Boundary terms in a cluster bound for the Hubbard model on a chain with triangles, hexagons and four sites per cell at n = 7/4

Spin-½ electrons move on an infinite one-dimensional lattice with sites A, B, C and D in each cell. Each cell's bonds, with the far end's cell offset in brackets, are of four types:
  α: A–B, A–C
  β: B–D, C–D(1)
  γ: B–C(1)
  δ: C–B(1)
Coordination numbers are 2 for A and D, and 4 for B and C.

  H = −Σ_bonds t T_ij + Σ_sites U d_i,

with T_ij = Σ_σ (c†_iσ c_jσ + h.c.), n_i = n_i↑ + n_i↓ and d_i = n_i↑ n_i↓. Here t = 1 and U = 3. There are n = 7/4 electrons per site, or 7 per cell, and e is the ground-state energy per site.

Take the cluster A0 B0 C0 B1 C1 D1, with sites numbered 1 to 6 in that order. Sites are named by position, so B1 is site B of cell 1. Which equalities between the means of equivalent operators raise its lower bound on e most, starting from equal weights?

Bounds are rounded outwards (lower ones down, upper ones up). Gaps and percentages come from the printed numbers.

Averaging a ground state over the lattice's symmetries keeps its energy and gives equivalent terms equal means. The equivalent sites are B ~ C. So if a cluster operator h has the same total coefficient, for each type of term, as one cell of H − μ Σ n_i, then 4e − 7μ = ⟨h⟩, which is at least the lowest level λ of h over all sectors of particle number and Sᶻ. Each bound has its own best μ, and a cluster's means refer to a mixture of the lowest states of h with the right density. The cluster has the bonds α 12 13, β 36 46, γ 25, δ 34. Equal weights give
  h = −(T_12 + T_13 + T_25 + T_34 + T_36 + T_46) + 3(d_1 + d_6) + 1.5(d_2 + d_3 + d_4 + d_5) − μ[(n_1 + n_6) + 0.5(n_2 + n_3 + n_4 + n_5)],
and e ≥ 1.5797 at μ ≈ 5.45. The largest sector has 400 states. Some of the means that should agree are (uncertified)
  d_2 0.542, d_3 0.503, d_4 0.784, d_5 0.736;
  T_12 0.658, T_13 0.688;
  T_36 0.146, T_46 −0.092;
  n_2 1.521, n_3 1.480, n_4 1.782, n_5 1.733.

Upper bounds come from trial states. Uncorrelated sites, filled at random so as to minimize just the on-site terms, have energy 2.25. A Hartree–Fock state in a doubled cell (local spins up to 0.12, hardly any net spin) gives e ≤ 1.7089. Matrix-product states of bond dimension 16, 40 and 100 give e ≤ 1.6976, 1.6927 and 1.6916. A gap is the distance from a lower bound to 1.6916, relative to the energy 2.25 − 1.6916 = 0.5584 gained over the uncorrelated sites.

If operators F and G are equivalent in the lattice, a multiple of F − G may be added to h, and the best one forces ⟨F⟩ = ⟨G⟩. We write Y_ij = Σ_σ (c†_iσ c_jσ + h.c.)(n_i,−σ − n_j,−σ)². For the five types of operator whose means disagree most, among simple ones on up to three orbitals, imposing just the most violated relation gives
  n_4 n_5 n_6 − n_2 n_3 n_6, with mean 1.761: e ≥ 1.6019;
  n_3 T_45 − n_4 T_23, with mean 0.912: e ≥ 1.6004;
  n_6 T_45 − n_6 T_23, with mean 0.896: e ≥ 1.6003;
  n_4 n_5 − n_2 n_3, with mean 0.882: e ≥ 1.6019;
  n_2 T_45 − n_5 T_23, with mean 0.879: e ≥ 1.5996.
Each step below makes such trials and keeps the best, reoptimizing all coefficients. An arrow is a translation, and ~ another symmetry.
step | F | G | their sites | ⟨F⟩, ⟨G⟩ before | both after | lower bound | its rise as a share of the starting gap
1 | n_4 n_5 n_6 | n_2 n_3 n_6 | B1 C1 D1 ~ B0 C0 D1 | 6.114, 4.353 | 5.086 | 1.6019 | 20%
2 | Y_45 | Y_23 | B1 C1 → B0 C0 | −0.154, −0.220 | −0.197 | 1.6031 | 1.1%
3 | n_3 n_5 n_6 | n_2 n_4 n_6 | C0 C1 D1 ~ B0 B1 D1 | 5.104, 5.078 | 5.091 | 1.6032 | 0.1%
4 | n_2 T_45 | n_5 T_23 | B0 B1 C1 ~ C1 B0 C0 | −1.169, −1.179 | −1.175 | 1.6032 | 0%

Steps 1, 2, 3 and 4 bring in operators that h did not contain. Rounded to three decimals, which removes step 3, the final certificate, at μ = 5.394, adds to h
  0.07(n_4 n_5 n_6 − n_2 n_3 n_6) + 0.135(Y_45 − Y_23) + 0.015(n_2 T_45 − n_5 T_23).
With 0, 1, 2, … electrons the lowest levels are about 0.00, −6.42, −12.47, −17.31, −21.59, −24.63, −27.25, −28.96, −30.12, −30.87, −31.345, −31.345, −31.15. The proved minimum gives e ≥ [−31.3454 + 5.394 × 7]/4 ≥ 1.6031. A separate certificate, not shown, has less rounded coefficients, and its own minimum over all particle numbers gives 1.6032.

Optimizing the weights of H's terms imposes 8 relations and gives 1.6032. Whole families, with S_i the spin at i, P_ij = c†_i↑ c†_i↓ c_j↓ c_j↑ + h.c., X_ij = Σ_σ (c†_iσ c_jσ + h.c.) n_i,−σ, S_ij = ½ c†_i σ c_j + h.c. (σ being the Pauli matrices) and R_kij = c†_k↑ c†_k↓ (c_i↓ c_j↑ + c_j↓ c_i↑) + h.c., add next to nothing to that. The trials were of n_k T_ij, d_k T_ij, X_ij, T_ij, n_i n_j, S_i·S_j, Y_ij, n_i d_j, d_i d_j, S_k·S_ij, R_kij, n_k n_i n_j, n_k S_i·S_j, d_k S_i·S_j and P_ij, each alone, and of those on two orbitals together.

The gap 0.0884 of the best bound splits among the terms of H by the difference of their uncertified means:
term | coefficient per site | mean in the bound | in the best trial state | part of the gap
d_i on A | 0.75 | 0.7949 | 0.7730 | −0.0164
d_i on B and C | 1.5 | 0.6153 | 0.6714 | 0.0842
d_i on D | 0.75 | 0.9995 | 0.9071 | −0.0693
T_ij on α bonds | −0.5 | 0.5470 | 0.5275 | 0.0098
T_ij on β bonds | −0.5 | 0.0021 | 0.1805 | −0.0892
T_ij on γ bonds | −0.25 | 0.7821 | 0.5701 | 0.0530
T_ij on δ bonds | −0.25 | 0.7814 | 0.3162 | 0.1163

Result: 1.6032 ≤ e ≤ 1.6916, a gap of 16%. The lower bound comes from the separate certificate for step 4. The best mean-field energy found, 1.7089, is too high by 0.0173 to 0.1057.